Forces and potentials from energy bounds for ¹A₁, ³B₂ and ¹B₂ in Be₂Li⁹⁺ (equilateral triangle, R = 0.5 bohr)

Two electrons move in the continuum around fixed nuclei: Be(1), Be(2) and Li form an equilateral triangle of side R, where R = 0.5. In atomic units Ĥ = h₁ + h₂ + 1/r₁₂, with h = −∇²/2 − 4/r_Be(1) − 4/r_Be(2) − 3/r_Li. Energies omit the nuclear repulsion, 2·12/0.5 + 16/0.5 = 80. The point group is C2v, with Be(1) at (0, 0.25, −0.12), Be(2) at (0, −0.25, −0.12) and Li at (0, 0, 0.31). In each of the sectors ¹A₁ (totally symmetric), ³B₂ (transforming like y) and ¹B₂, the levels are E₀ ≤ E₁ ≤ …, with each multiplet counted once. What does an enclosure of E₀ prove about the exact state?

Bounds are rounded outwards (lower ones and ρ down, upper ones up), and the factor 2λ + 2c − s is rounded up. Relative widths come from the printed numbers.

Certified lower bounds on the levels of h include −24.598 (1a₁), −15.969 (1b₂), −14.393 (2a₁), −9.231 (3a₁), −7.227 (2b₂) and −6.535 (3b₂). Their sums bound the levels of Ĥ, as the repulsion is positive. Bazley's projection, 1/r₁₂ ≥ (Q r₁₂ Q)⁻¹ with Q spanned by the pairs of 39 orbitals, restores part of it:

sector | some low configurations without repulsion | Bazley's E₀ ≥ | Bazley's E₁ ≥
¹A₁ | (1a₁)² −49.196, 1a₁ 2a₁ −38.991, 1a₁ 3a₁ −33.829 | −46.713 | −36.818
³B₂ | 1a₁ 1b₂ −40.567, 1a₁ 2b₂ −31.825, 1a₁ 3b₂ −31.133 | −38.900 | −30.724
¹B₂ | 1a₁ 1b₂ −40.567, 1a₁ 2b₂ −31.825, 1a₁ 3b₂ −31.133 | −38.054 | −30.686

A normalized ψ of K correlated Gaussians has λ = ⟨Ĥ⟩ and r = (Ĥ − λ)ψ. Even with half its kinetic energy, h is certified to stay above −33. So with T the electrons' kinetic energy and any s > 0, Ĥ + c ≥ (T + s)/2 for c = 66 + s/2. Given ρ ≤ E₁ and μ ≥ ⟨r|(Ĥ + c)⁻¹|r⟩, the weighted Temple inequality bounds λ − E₀ by ε = μ(ρ + c)/(ρ − λ). Where Bazley's bound on E₀ is closer, ε is the distance to that. The part χ of ψ orthogonal to the exact state lies above ρ and has ⟨χ|Ĥ − E₀|χ⟩ ≤ ε, so ‖χ‖² ≤ b = ε/(ρ − λ) and ⟨χ|T|χ⟩ ≤ τ = 2ε + (2λ + 2c − s)b. By hydrogen's inequality ⟨χ|1/r|χ⟩ ≤ ‖χ‖‖∇χ‖, its 1/r₁₂ is at most √(bτ), and its Σ1/r over both electrons twice that. For an operator A ≥ 0, √⟨A⟩ obeys the triangle inequality, so the exact mean lies between the two values (√⟨ψ|A|ψ⟩ ± √⟨χ|A|χ⟩)², once the larger is divided by 1 − b. Each step is rounded outwards, with μ covering the rounding of λ, and each ± has one more unit in its last digit for the rounding of the root before it.

¹A₁ has ρ = −36.82, s = 10 and c = 71. Some smaller bases give:

K | λ | μ | ε | b | τ | √(T in ψ) ± √τ | exact T
32 | −46.5546 | 0.00541 | 0.0190 | 0.00196 | 0.115 | 4.353 ± 0.341 | [16.0, 22.1]
64 | −46.55641 | 0.000609 | 0.00214 | 0.000220 | 0.0129 | 4.353 ± 0.115 | [17.9, 20.0]
128 | −46.556606 | 6.44×10⁻⁵ | 0.000227 | 2.34×10⁻⁵ | 0.00137 | 4.3533 ± 0.0372 | [18.62, 19.28]

At K = 256 (47 s), λ = −46.5566269 and μ = 7.55×10⁻⁶. Rounding up, ε = 0.0000266, b = 0.0000266/9.7366269 = 2.74×10⁻⁶, τ = 2·0.0000266 + 38.89·2.74×10⁻⁶ = 0.000160 and √(bτ) = 2.10×10⁻⁵.

A | mean in ψ | its root ± √(bound in χ) | exact mean | relative width
T | 18.95145 | 4.3533 ± 0.0128 | [18.83, 19.07] | 1.3%
1/r₁₂ | 2.537906 | 1.59308 ± 0.00460 | [2.523, 2.553] | 1.2%
Σ1/r_Be(1) | 6.512353 | 2.55193 ± 0.00650 | [6.479, 6.546] | 1.0%
Σ1/r_Li | 5.315719 | 2.30558 ± 0.00650 | [5.285, 5.346] | 1.1%

³B₂ has ρ = −30.73, s = 10 and c = 71. Some smaller bases give:

K | λ | μ | ε | b | τ | √(T in ψ) ± √τ | exact T
32 | −38.8573 | 0.00566 | 0.0281 | 0.00346 | 0.245 | 4.881 ± 0.496 | [19.2, 29.1]
64 | −38.85935 | 0.000727 | 0.00361 | 0.000445 | 0.0314 | 4.881 ± 0.179 | [22.1, 25.7]
128 | −38.859592 | 8.92×10⁻⁵ | 0.000442 | 5.44×10⁻⁵ | 0.00384 | 4.8811 ± 0.0621 | [23.2, 24.5]

At K = 256 (40 s), λ = −38.8596201 and μ = 1.65×10⁻⁵. Rounding up, ε = 0.0000818, b = 0.0000818/8.1296201 = 1.01×10⁻⁵, τ = 2·0.0000818 + 54.29·1.01×10⁻⁵ = 0.000712 and √(bτ) = 8.49×10⁻⁵.

A | mean in ψ | its root ± √(bound in χ) | exact mean | relative width
T | 23.82544 | 4.8811 ± 0.0268 | [23.56, 24.09] | 2.2%
1/r₁₂ | 1.672280 | 1.29317 ± 0.00923 | [1.648, 1.697] | 2.9%
Σ1/r_Be(1) | 6.36693 | 2.5233 ± 0.0132 | [6.30, 6.44] | 2.2%
Σ1/r_Li | 4.47396 | 2.1152 ± 0.0132 | [4.41, 4.54] | 2.9%

¹B₂ has ρ = −30.69, s = 10 and c = 71. Some smaller bases give:

K | λ | μ | ε | b | τ | √(T in ψ) ± √τ | exact T
32 | −37.8331 | 0.00779 | 0.0440 | 0.00616 | 0.436 | 4.749 ± 0.662 | [16, 30]
64 | −37.83594 | 0.00105 | 0.00593 | 0.000830 | 0.0587 | 4.749 ± 0.244 | [20.2, 25.0]
128 | −37.836302 | 0.000133 | 0.000751 | 0.000106 | 0.00748 | 4.7489 ± 0.0866 | [21.7, 23.4]

At K = 256 (43 s), λ = −37.8363410 and μ = 1.72×10⁻⁵. Rounding up, ε = 0.0000971, b = 0.0000971/7.1463410 = 1.36×10⁻⁵, τ = 2·0.0000971 + 56.33·1.36×10⁻⁵ = 0.000961 and √(bτ) = 0.000115.

A | mean in ψ | its root ± √(bound in χ) | exact mean | relative width
T | 22.55229 | 4.7489 ± 0.0311 | [22.25, 22.85] | 2.7%
1/r₁₂ | 2.58576 | 1.6080 ± 0.0109 | [2.550, 2.621] | 2.7%
Σ1/r_Be(1) | 6.17285 | 2.4845 ± 0.0153 | [6.09, 6.25] | 2.6%
Σ1/r_Li | 4.53053 | 2.1285 ± 0.0153 | [4.46, 4.60] | 3.1%

The total energy E is E₀ ∈ [λ − ε, λ] plus the centres' own 80. The virial theorem gives the force on a uniform stretch, −R dE/dR = E + ⟨T⟩:

state | E | E + ⟨T⟩ | dE/dR | the frame tends to
¹A₁ | [33.4433, 33.4434] | [52.2733, 52.5134] | [−105.03, −104.54] | expand
³B₂ | [41.1402, 41.1404] | [64.7002, 65.2304] | [−130.5, −129.4] | expand
¹B₂ | [42.1635, 42.1637] | [64.4135, 65.0137] | [−130.1, −128.8] | expand

The exact means are ordered (with overlapping ones in braces) as follows.
T: ¹A₁ < ¹B₂ < ³B₂
1/r₁₂: ³B₂ < {¹A₁, ¹B₂}
Σ1/r_Be(1): ¹B₂ < ³B₂ < ¹A₁
Σ1/r_Li: {³B₂, ¹B₂} < ¹A₁